A copper complex with 13 nuclei, in a field

An electron spin 1/2 has H = 300 Sᶻ + Σ A S·I (model values, MHz) with 1 × ⁶³Cu (I = 3/2, A = 50), 8 × ³¹P (I = 1/2, A = 40) and 4 × ¹H (I = 1/2, A = 12). Bound the lowest energy E at M = Sᶻ + Σ Iᶻ = −5, 0 and 4.

Bounds are rounded outwards (lower ones down, upper ones up), and the pieces' minima and the coefficients in Hψ/ψ are rounded down. Gains and percentages come from the printed bounds.

A star of bonds has no sign problem, so by Perron–Frobenius each group's total spin K is maximal in the lowest state, K = (3/2, 4, 2). Give each a piece A S·K + βSᶻ − μm, with m = Sᶻ + Kᶻ. These sum to H − μM if Σβ = 300 + 2μ, and then E ≥ μM + the sum of their minima. Their lower Breit–Rabi levels are −A/4 − μm − ½√(A²(K+½)² + 2Aβm + β²), or AK/2 ± β/2 − μm in the stretched states m = ±(K+½). With μ = 0, β = (147, 117, 36) gives E ≥ −120.098 − 150.401 − 32.547 = −303.046 at every M.

Barta's bound is E ≥ min Hψ/ψ for any ψ > 0, with the off-diagonal elements made negative. View a group as 2K qubits with n up, and take ψ = Π zⁿ. To the diagonal energy, flip-flops add −Σ|A|z(2K − n)/2 with the electron up, and −Σ|A|n/(2z) with it down.

M = −5. The basis state Sᶻ = −1/2, Kᶻ = (3/2, −4, −2) gives E ≤ −(300 + 50×3/2 − 40×4 − 12×2)/2 = −95.5. With μ = −19 the minima are:
  A = 50, β = 85, at m = −1: −12.5 − 19 − ½√(100² − 8500 + 85²) ≥ −78.204
  A = 40, β = 161, at m = −5/2: −10 − 47.5 − ½√(180² − 32200 + 161²) ≥ −138.310
  A = 12, β = 16, at m = −3/2: −3 − 28.5 − ½√(30² − 576 + 16²) ≥ −43.542
So E ≥ −78.204 − 138.310 − 43.542 + 95 = −165.056. With z = (1.08, 0.713, 0.143), Hψ/ψ is at least:
  electron up, Σn = 2: −178.012 + 52n₁ + 34.26n₂ + 6.858n₃, least at (0, 0, 2): −164.296
  electron down, Σn = 3: −20.5 − 48.149n₁ − 48.051n₂ − 47.959n₃, least at (3, 0, 0): −164.947
So E ≥ −164.947 by Barta. Diagonalizing 16 states certifies [−146.121, −146.120], with ⟨Kᶻ⟩ ≈ (−0.49, −2.28, −1.95).

M = 0. The basis state Sᶻ = −1/2, Kᶻ = (3/2, 1, −2) gives E ≤ −(300 + 50×3/2 + 40×1 − 12×2)/2 = −195.5. With μ = −13 the minima are:
  A = 50, β = 70, at m = 0: −12.5 − ½√(100² + 70²) ≥ −73.533
  A = 40, β = 172, at m = 1/2: −10 + 6.5 − ½√(180² + 6880 + 172²) ≥ −134.710
  A = 12, β = 32, at m = −5/2 (stretched): 12 − 16 − 32.5 ≥ −36.500
So E ≥ −73.533 − 134.710 − 36.500 = −244.743. With z = (2.17, 2.17, 1), Hψ/ψ is at least:
  electron up, Σn = 7: −513.45 + 79.25n₁ + 63.4n₂ + 12n₃, least at (0, 3, 4): −275.25
  electron down, Σn = 8: −20.5 − 36.521n₁ − 29.217n₂ − 12n₃, least at (3, 5, 0): −276.148
So E ≥ −276.148 by Barta. Diagonalizing 40 states certifies [−229.785, −229.784], with ⟨Kᶻ⟩ ≈ (0.85, 1.44, −1.88).

M = 4. The basis state Sᶻ = −1/2, Kᶻ = (3/2, 4, −1) gives E ≤ −(300 + 50×3/2 + 40×4 − 12×1)/2 = −261.5. With μ = −7 the minima are:
  A = 50, β = 127, at m = 1: −12.5 + 7 − ½√(100² + 12700 + 127²) ≥ −104.026
  A = 40, β = 92, at m = 7/2: −10 + 24.5 − ½√(180² + 25760 + 92²) ≥ −114.559
  A = 12, β = 67, at m = −3/2: −3 − 10.5 − ½√(30² − 2412 + 67²) ≥ −40.781
So E ≥ −104.026 − 114.559 − 40.781 − 28 = −287.366. With z = (4.82, 6.28, 23.3), Hψ/ψ is at least:
  electron up, Σn = 11: −1905 + 145.5n₁ + 145.6n₂ + 145.8n₃, least at (3, 8, 0): −303.7
  electron down, Σn = 12: −20.5 − 30.187n₁ − 23.185n₂ − 6.258n₃, least at (3, 8, 1): −302.799
So E ≥ −303.7 by Barta. Diagonalizing 24 states certifies [−272.302, −272.301], with ⟨Kᶻ⟩ ≈ (1.47, 3.92, −0.91).

Each bound's distance from the upper end of E's enclosure, relative to that end's gain below the basis state. The last two bounds optimize a log ψ that is quadratic in the n's:
M | gain | pieces | Barta | quadratic, lower | quadratic, upper
−5 | 50.62 | 37% | 37% | −146.165 (0.089%) | −146.120 (<0.01%)
0 | 34.284 | 44% | 135% | −230.43 (1.9%) | −229.781 (<0.01%)
4 | 10.801 | 139% | 291% | −274.89 (24%) | −272.268 (0.31%)